Weighted clusters for a compass-type model on the J₁–J₂ diamond lattice, K = (−1, −0.2, −1)

Spins 1/2 with Pauli matrices σ = (X, Y, Z) sit on the infinite J₁–J₂ diamond lattice. Its 3D cell has two sites (A1, A2), and A2(0,0,−1) is A2 shifted by (0,0,−1) cells. Each cell's 16 bonds form three symmetry classes:
class 1, K₁ = −1: x-bonds A1–A2, A1–A2(0,0,−1); y-bonds A1–A2(1,0,0), A1–A2(0,1,0) (first neighbours, making a connected net)
class 2, K₂ = −0.2: x-bonds A1–A1(1,0,0), A1–A1(0,1,1), A2–A2(1,0,0), A2–A2(0,1,1); y-bonds A1–A1(0,1,0), A1–A1(1,0,1), A2–A2(0,1,0), A2–A2(1,0,1) (second neighbours, making separate nets)
class 3, K₃ = −1: x-bonds A1–A1(1,−1,0), A2–A2(1,−1,0); y-bonds A1–A1(0,0,1), A2–A2(0,0,1) (second neighbours, making sheets)
H = Σ K σᵞᵢσᵞⱼ counts each bond once. Here γ is the bond's own axis. Bound the ground-state energy per site, e.

Bounds are rounded outwards (lower ones down, upper ones up). Unless stated otherwise, gaps and percentages come from the printed numbers.

Let k₁, k₂, k₃ be the means of ⟨σᵞσᵞ⟩ over each class. Then e = −2k₁ − 0.8 k₂ − 2k₃. A symmetry that permutes the bonds' axes permutes X, Y and Z with them, by a rotation that includes time reversal if the permutation is odd. A site's half of its bonds splits by axis into anticommuting sums, with norms (2.4, 2.4) at A1. Their squares add, so e ≥ −√(2.4² + 2.4²) ≥ −3.3942.

Any state bounds e from above. These repeat a unit along the given cell vectors, perhaps with commuting or disjoint gates on top, so that interval arithmetic can evaluate them on the infinite lattice.
optimized unit | repeated by | e ≤
two unentangled spins | (1,0,0) (0,1,0) (0,0,1) | −2.4 + 10⁻⁶
two spins with 16 commuting gates exp(−iθSᶻSᶻ), one a bond, in local axes | (1,0,0) (0,1,0) (0,0,1) | −2.5075
one 16-site cluster | (2,−2,0) (1,1,0) (1,0,2) | −2.4742
one 16-site cluster joined by four 4-site gates | (2,−2,0) (1,1,0) (1,0,2) | −2.5003

For Anderson's cluster bound, spread one cell's total couplings, −4 for k₁, −1.6 for k₂ and −4 for k₃, over the matching terms in a cluster, to make an operator W. Averaged over its symmetry copies, ⟨W⟩ = 2e in the ground state, so e ≥ λ/2 for its lowest eigenvalue λ. The weights can be tuned, and other terms added with weights that cancel over equivalent places, since neither changes that average. These are five of 38 clusters tried with tuned weights, each the best trade-off of bound and simplicity in its size range, except IV, picked as a weaker contrast:
I, a class-1 bond with four of its 24 neighbours: A1, A2, A1(−1,0,0), A2(1,0,0), A1(0,0,1), A2(0,0,−1)
II, a tetrahedron with four of its 34 neighbours: A1, A1(1,0,0), A1(0,1,0), A1(0,0,−1), A2(1,0,0), A2(0,1,0), A2(1,0,−1), A2(0,1,−1)
III, a triangle with eight of its 30 neighbours: A1, A2, A1(0,0,1), A2(0,1,0), A2(1,0,1), A2(1,0,0), A2(0,1,1), A1(1,0,1), A1(0,1,1), A2(0,0,1), A2(0,0,−1)
IV, A1 with four of its 16 neighbours and six further sites: A1, A2, A2(1,0,0), A2(0,1,0), A2(0,0,−1), A2(1,1,0), A2(−1,0,−1), A2(0,−1,−1), A2(1,1,1), A1(1,1,1), A1(−1,−1,−1)
V, a triangle with ten of its 30 neighbours: A1, A2, A1(0,0,1), A2(0,1,0), A2(1,0,1), A2(1,0,0), A2(0,1,1), A1(1,0,1), A1(0,1,1), A2(0,0,1), A2(0,0,−1), A1(1,−1,0), A1(−1,1,1)

The table has certified lower bounds on e, with the number of free weights in brackets. The gap is from a row's best bound to the best trial state's energy, relative to that energy's magnitude, 2.5075.
cluster | sites | bonds by class | equal weights | tuned weights | added pair terms | added four-site terms | gap | seconds
I | 6 | 5+4+2 | −3.3216 | −2.9785 (3) | −2.9609 (9) | none free | 18% | 0.3
II | 8 | 8+4+6 | −2.9924 | −2.8772 (2) | −2.8380 (6) | −2.8277 (12) | 13% | 0.8
III | 11 | 12+12+8 | −2.8698 | −2.7333 (14) | −2.7177 (51) | not run | 8.4% | 7
IV | 11 | 8+12+4 | −3.0119 | −2.9658 (4) | −2.9394 (19) | not run | 17% | 3
V | 13 | 14+14+10 | −2.8667 | −2.6880 (17) | −2.6645 (78) | not run | 6.3% | 65
On V, tuned weights close 50% of the gap from −2.8667 and added pair terms 6.5%. The 8 sites of II beat the 11 of IV by 0.1117.

Number the sites of III from 1 to 11. Each row's terms share its weight evenly.
for | terms | equal weight | mean in a ground state of that W | tuned weight
k₁ | 1–2, 2–3 | −2/3 | 0.478 | −1.28
k₁ | 1–4, 3–5 | −2/3 | 0.531 | −0.62
k₁ | 1–6, 3–7 | −2/3 | 0.534 | −0.7
k₁ | 1–11, 3–10 | −2/3 | 0.530 | −0.7
k₁ | 4–9, 5–8 | −2/3 | 0.741 | −0.39
k₁ | 6–8, 7–9 | −2/3 | 0.740 | −0.31
k₂ | 1–8, 3–9 | −4/15 | 0.126 | −0.27
k₂ | 1–9, 3–8 | −4/15 | 0.556 | −0.04
k₂ | 2–4, 2–5 | −4/15 | 0.483 | −0.45
k₂ | 2–6, 2–7 | −4/15 | 0.474 | −0.56
k₂ | 4–11, 5–10 | −4/15 | 0.523 | −0.24
k₂ | 6–11, 7–10 | −4/15 | 0.493 | −0.04
k₃ | 1–3 | −0.5 | 0.664 | −0.38
k₃ | 2–10, 2–11 | −1 | 0.683 | −1.09
k₃ | 4–6, 5–7 | −1 | 0.655 | −1.33
k₃ | 4–7, 5–6 | −1 | 0.501 | −1.25
k₃ | 8–9 | −0.5 | 0.981 | 0.05
Equal weights let k₃ be 0.501 on 4–7 but 0.981 on the equivalent 8–9. Tuning gives these two terms the weights −0.63 and 0.050, and both means become 0.602 in a mixture of the tuned W's lowest states. With these rounded weights, interval Cholesky factorization proves W ≥ −5.4668, so e ≥ −2.7334. The table's −2.7333 comes from a separate certificate, with the weights tuned to seven decimals.

That optimum still tells apart operators that the lattice makes equivalent. Added terms equalize the sets (a), (b) and (c) in turn, each the best of up to four tried, using 13 of the 37 further free weights.
set | added terms | mean just before its turn | weight
(a) | Z₁Z₃ | −0.160 | 0.08
(a) | Z₂Z₁₀, Z₂Z₁₁ | −0.191 | 0.2
(a) | Z₄Z₆, Z₅Z₇ | −0.232 | −0.1
(a) | Z₄Z₇, Z₅Z₆ | −0.192 | −0.33
(a) | Z₈Z₉ | −0.041 | 0.15
(b) | Y₁Y₂, Y₂Y₃ | 0.525 | 0.02
(b) | X₁X₄, X₃X₅ | 0.496 | −0.1
(b) | X₁X₆, X₃X₇ | 0.507 | 0.01
(b) | Y₁Y₁₁, Y₃Y₁₀ | 0.555 | 0.16
(b) | Y₅Y₈, Y₄Y₉ | 0.498 | −0.04
(b) | Y₆Y₈, Y₇Y₉ | 0.495 | −0.05
(c) | X₁X₃ | 0.556 | −0.02
(c) | X₂X₁₀, X₂X₁₁ | 0.566 | 0.28
(c) | Y₄Y₆, Y₅Y₇ | 0.553 | 0.04
(c) | X₄X₇, X₅X₆ | 0.547 | −0.3
(c) | Y₈Y₉ | 0.550 | 0
The 17 earlier weights are now −0.93, −0.73, −0.84, −0.69, −0.41, −0.4, −0.18, −0.09, −0.44, −0.47, −0.2, −0.22, −0.25, −0.61, −1.68, −1.66, 0.2. With this rounding, W ≥ −5.4409, so e ≥ −2.7205, a gain of 0.0129. With unrounded weights, the three steps bring 70%, 19% and 11% of the gain. The table's −2.7177 comes from a separate certificate, with all 51 free weights tuned to seven decimals.

The best lower bound is the table's entry for V with added pair terms, whose certificate isn't printed. So −2.6645 ≤ e ≤ −2.5075, which is 0.1075 to 0.2645 below the unentangled state's −2.4.
uncertified mean | optimum of cluster V | best trial state | difference × coefficient in e
k₁ | 0.5388 | 0.5298 | 0.0180
k₂ | 0.5225 | 0.4888 | 0.0270
k₃ | 0.5843 | 0.5285 | 0.1116
The last column adds up to 0.1566, which differs from cluster V's gap of 0.1570 as its optimum's means are only approximate.

Retuning cluster III, without added terms, at other values of K₃ gives these bounds, beside its uncertified means:
K₃ | e ≥ | k₁ | k₂ | k₃
−1.75 | −3.6547 | 0.54 | 0.48 | 0.62
−1.5 | −3.3442 | 0.55 | 0.48 | 0.62
−1.25 | −3.0368 | 0.56 | 0.49 | 0.61
−0.75 | −2.4355 | 0.57 | 0.51 | 0.59
−0.5 | −2.1465 | 0.58 | 0.52 | 0.57
0 | −1.6299 | 0.61 | 0.51 | 0.43
Used as a trial state at another K₃, the original ground state has energy e + (2k₃)(K₃ + 1), which can't be below that row's bound. Since e ≤ −2.5075, K₃ = 0 gives k₃ ≥ (−1.6299 + 2.5075)/2 ≥ 0.438 and K₃ = −1.75 gives k₃ ≤ (−3.6547 + 2.5075)/(−1.5) ≤ 0.765.